Cutting anthanthrene into fragments: lower bounds in the Hubbard model

The molecule is C₂₂H₁₂, with the SMILES c1cc2ccc3cc4cccc5ccc6cc(c1)c2c3c6c54. Its 22 carbons, numbered in that order, have one π orbital each, and the 27 bonds are 1–2–…–18, 19–20–21–22, 1–18, 3–19, 6–20, 8–22, 12–22, 15–21 and 17–19. The Hamiltonian is H = −t Σ hᵢⱼ + U Σ nᵢ↑nᵢ↓, where hᵢⱼ = Σσ (c†ᵢσ cⱼσ + h.c.) hops along a bond. Here t = 1 and U = 4, so energies are in units of t.

We bound E₀, the lowest energy of this finite lattice model with 22 π electrons, using interacting pieces of at most six atoms.

Bounds are rounded outwards (lower ones down, upper ones up), unless marked “about”. Gaps and percentages come from the printed numbers.

From above, the best determinant found, which breaks spin symmetry with |n↑ − n↓| up to 0.78, gives −12.378 and a matrix-product state of bond dimension 300 gives E₀ ≤ −14.861, with a hopping energy of −25.4. For a lower bound, put xᵢ = nᵢ − 1 and qᵢ = xᵢ²/2. Since Σxᵢ = 0, the on-site terms equal 4Σqᵢ. If H is cut into pieces, E₀ is at least the sum of their lowest eigenvalues, each taken over all electron numbers N and spins S (Anderson's bound).

Start with the stars (an atom and its neighbours). Each term is shared equally among those of the 22 pieces that contain it. Like pieces share a row.

piece | how many | N, S | energy ≥
−(1/2)(h₁₂ + h₂₃) + (4/3)(q₁ + q₂) + q₃ | 8 | 3, 1/2 | −0.8247
−(1/2)(h₁₂ + h₁,₁₈) + (4/3)(q₁ + q₂ + q₁₈) | 2 | 3, 1/2 | −0.7932
−(1/2)(h₂₃ + h₃₄ + h₃,₁₉) + (4/3)(q₂ + q₄) + q₃ + q₁₉ | 6 | 4, 1 | −1.1152
−(1/2)(h₃,₁₉ + h₁₇,₁₉ + h₁₉,₂₀) + q₃ + q₁₇ + q₁₉ + q₂₀ | 4 | 4, 1 | −1.1701
−(1/2)(h₆₇ + h₇₈) + q₆ + q₈ + (4/3)q₇ | 2 | 3, 1/2 | −0.8558

So E₀ ≥ −8×0.8247 − 2×0.7932 − 6×1.1152 − 4×1.1701 − 2×0.8558 = −21.2672. The pieces' ground states disagree: ⟨h₂₃⟩ is 1.02 in {2, 3, 4, 19} but 1.32 in {1, 2, 3} (the symmetry-averaged trial state has 0.99), and ⟨q₁₉⟩ is 0.089 in {6, 19, 20, 21} but 0.187 in {3, 17, 19, 20} (the trial state has 0.137). Moving a little of a term to the piece where it contributes the higher energy raises the sum.

The next table tunes the shares, then adds a free-electron piece that spans the whole graph (its minimum is −Σ|one-electron levels|), and then lets overlapping pieces trade terms Sᵢ·Sⱼ, xᵢxⱼ and longer hops that cancel in the sum.

pieces | how many | atoms in each | equal | tuned | free piece | trades | gap/hopping energy | seconds
bonds | 27 | 2 | −36.40 | −36.31 | −26.49 | −26.49 | 46% | 0.8
stars | 22 | 3–4 | −21.27 | −18.39 | −18.39 | −18.20 | 13% | 1.2
connected triples | 42 | 3 | −23.99 | −21.96 | −21.10 | −21.09 | 25% | 2.9
hexagons | 6 | 6 | −19.28 | −19.19 | −19.01 | −18.94 | 16% | 3.8
connected sets of four | 76 | 4 | −23.73 | −18.04 | −18.04 | −17.46 | 10% | 19
bonds with all their neighbours | 27 | 4–6 | −20.75 | −17.44 | −17.44 | −16.72 | 7.3% | 34

For the bonds with all their neighbours, the three steps remove 56%, 0% and 12% of the equal shares' gap. The stars end above the hexagons, although the latter have up to six atoms. Without the free piece, the tuned bonds do worse than simply dropping U, which gives about −31.25.

Here is a whole certificate on the bonds with all their neighbours, with the shares from the column “tuned” rounded. Six pieces are left with no terms. Copies are images under the twofold symmetry of H. A piece's slack is its mean in the symmetry-averaged trial state less its bound.

piece | copies | N, S | energy ≥ | slack
−0.75h₁₂ − 0.55h₁,₁₈ − 0.25h₂₃ + 2.7q₁ + 2.65q₂ − 0.25q₃ + 0.95q₁₈ | 2 | 3, 1/2 or 5, 1/2 | −1.079 | 0.124
−0.25h₁₂ − 0.35h₁,₁₈ − 0.1h₁₇,₁₈ + 1.25q₁ + 0.4q₂ − 0.1q₁₇ + 1.35q₁₈ | 2 | 3, 1/2 or 5, 1/2 | −0.477 | 0.064
−0.1h₁,₁₈ − 0.25h₁₆,₁₇ − 0.3h₁₇,₁₈ − 0.15h₁₇,₁₉ + 0.05q₁ + 0.25q₁₆ + 1.15(q₁₇ + q₁₈) | 2 | 5, 1/2 | −0.514 | 0.085
−0.5(h₂₃ + h₄₅) − 0.85h₃₄ − 0.4h₃,₁₉ + 0.65q₂ + 2.85q₃ + 3.45q₄ + 0.6q₅ − 0.1q₁₉ | 2 | 5, 1/2 | −1.466 | 0.202
−0.25h₂₃ − 0.15(h₃₄ + h₁₇,₁₉ + h₁₉,₂₀) − 0.35h₃,₁₉ + 0.3q₂ + 1.35q₃ + 0.05(q₄ + q₂₀) + 1.3q₁₉ | 2 | 6, 0 | −0.652 | 0.107
−0.25(h₃,₁₉ + h₁₇,₁₉) − 0.3h₆,₂₀ − 0.7h₁₉,₂₀ − 0.35h₂₀,₂₁ + 0.05(q₃ + q₆) − 0.05q₁₇ + 2.5q₁₉ + 2.65q₂₀ + 0.2q₂₁ | 2 | 5, 1/2 or 7, 1/2 | −1.132 | 0.223
−0.5(h₄₅ + h₆,₂₀) − 0.95h₅₆ − 0.65h₆₇ + 0.5q₄ + 3.4q₅ + 3.65q₆ + 1.05q₇ − 0.1q₂₀ | 2 | 5, 1/2 | −1.683 | 0.232
−0.05h₆₇ + 0.1(q₆ + q₇) | 2 | 2, 0 | −0.062 | 0.034
−0.05(h₅₆ + h₁₉,₂₀ + h₂₀,₂₁) − 0.1(h₆₇ + h₆,₂₀) + 0.4q₆ + 0.1q₇ + 0.35q₂₀ | 2 | tie, 5 to 7 electrons | −0.248 | 0.041
−0.2h₆₇ − 0.75h₇₈ − 0.6h₈₉ − 0.45h₈,₂₂ − 0.2q₆ + 2.5q₇ + 3q₈ + 0.55q₉ + 0.25q₂₂ | 2 | 5, 1/2 | −1.298 | 0.210
−0.1(h₆,₂₀ + h₁₅,₂₁ + h₁₉,₂₀ + h₂₁,₂₂) − 0.2h₂₀,₂₁ + 0.05(q₁₉ + q₂₂) + 0.85(q₂₀ + q₂₁) | 1 | 6, 0 | −0.359 | 0.073

So E₀ ≥ −2×1.079 − 2×0.477 − 2×0.514 − 2×1.466 − 2×0.652 − 2×1.132 − 2×1.683 − 2×0.062 − 2×0.248 − 2×1.298 − 0.359 = −17.581. The slacks of all copies add up to 2.717, which is this certificate's gap up to rounding, and 17% of that lies in the piece on {4, 5, 6, 7, 20} and its image. The best entry in the table of all the cuts gives −16.72 ≤ E₀ ≤ −14.861.